Inner projections for two fermions on a ring, with Lorentzian repulsion

Two spin-polarized fermions on a ring have H = ½(p₁² + p₂²) + V, with V = 1/(1 + r²) along the chord r, for unit radius. E is the lowest level with total angular momentum 0.

Bounds are rounded outwards (lower ones down, upper ones up). Gaps come from the printed numbers.

Write the state as f(r) times the free state with momenta −1 and 1. On f, H = 1 + K + V, and means ⟨…⟩ have the weight r²(4 − r²)^(1/2) on [0, 2]. Here Krᵏ = ¼k(k + 4) rᵏ − k(k + 1) rᵏ⁻², so Kr² = −6 + 3r² and Kr³ = −12r + (21/4)r³. Its levels are 0, 3, 8, … ⟨Krᵏ⟩ = 0 and ⟨r⟩ = μ = (64/15)/π ≈ 1.358122 give ⟨r²⟩ = 2, ⟨r³⟩ = (16/7)μ, ⟨r⁴⟩ = 5, ⟨r⁵⟩ = (128/21)μ, ⟨r⁶⟩ = 14, ⟨r⁷⟩ = (4096/231)μ and ⟨r⁸⟩ = 42.

Schwarz's inequality gives V ≥ |g⟩⟨g|/⟨g²/V⟩ for any g. Choosing g = (K − ε)f makes this weaker repulsion solvable: it lifts as many of K's levels above ε as the quadratic form G = ⟨fg⟩ + ⟨g²/V⟩ has negative directions. Try f = 1, with Kf = 0 and 1/V = 1 + r²:
⟨(1 + r²)f²⟩ = ⟨1 + r²⟩ = 1 + 2 = 3.
So G = 3ε² − ε, negative from 0 to 0.333. Hence E − 1 ≥ 0.333.

At ε = 0.374, one level must be lifted:
f = 1 + 0.1r² − 0.023r³
g = −0.974 + 0.276r + 0.2626r² − 0.112148r³
⟨fg⟩ ≈ ⟨−0.974 + 0.276r + 0.1652r² − 0.062146r³ + 0.019912r⁴ − 0.0172546r⁵ + 0.0025794r⁶⟩ ≈ −0.46884
⟨g²/V⟩ ≈ ⟨0.948676 − 0.537648r + 0.513307r² − 0.174228r³ − 0.428316r⁴ + 0.304519r⁵ + 0.0196302r⁶ − 0.0589001r⁷ + 0.0125772r⁸⟩ ≈ 0.46815.
G ≈ −0.00069 < 0, so E − 1 ≥ 0.374. Bazley's projection on 1, 2, 4, 8 and 16 of K's eigenfunctions gives 0.333, 0.3698, 0.374621, 0.374711823 and 0.374711861.

Building f from the first n of 1, r², r³, …, with Rayleigh–Ritz in the same, encloses E − 1. Gaps are relative to V's shift of this level, about 0.375.
n | lower | upper | gap | time
2 | 0.3698 | 0.3751 | 1.4% | 10 ms
3 | 0.37454 | 0.37472 | 0.048% | 40 ms
4 | 0.3747056 | 0.3747120 | 0.0017% | 10 ms
6 | 0.37471145 | 0.37471187 | 0.00011% | 20 ms
8 | 0.3747118578 | 0.3747118612 | 9.1×10⁻⁷% | 30 ms
So, with Bazley's lower bound, 1.374711861 ≤ E ≤ 1.3747118612.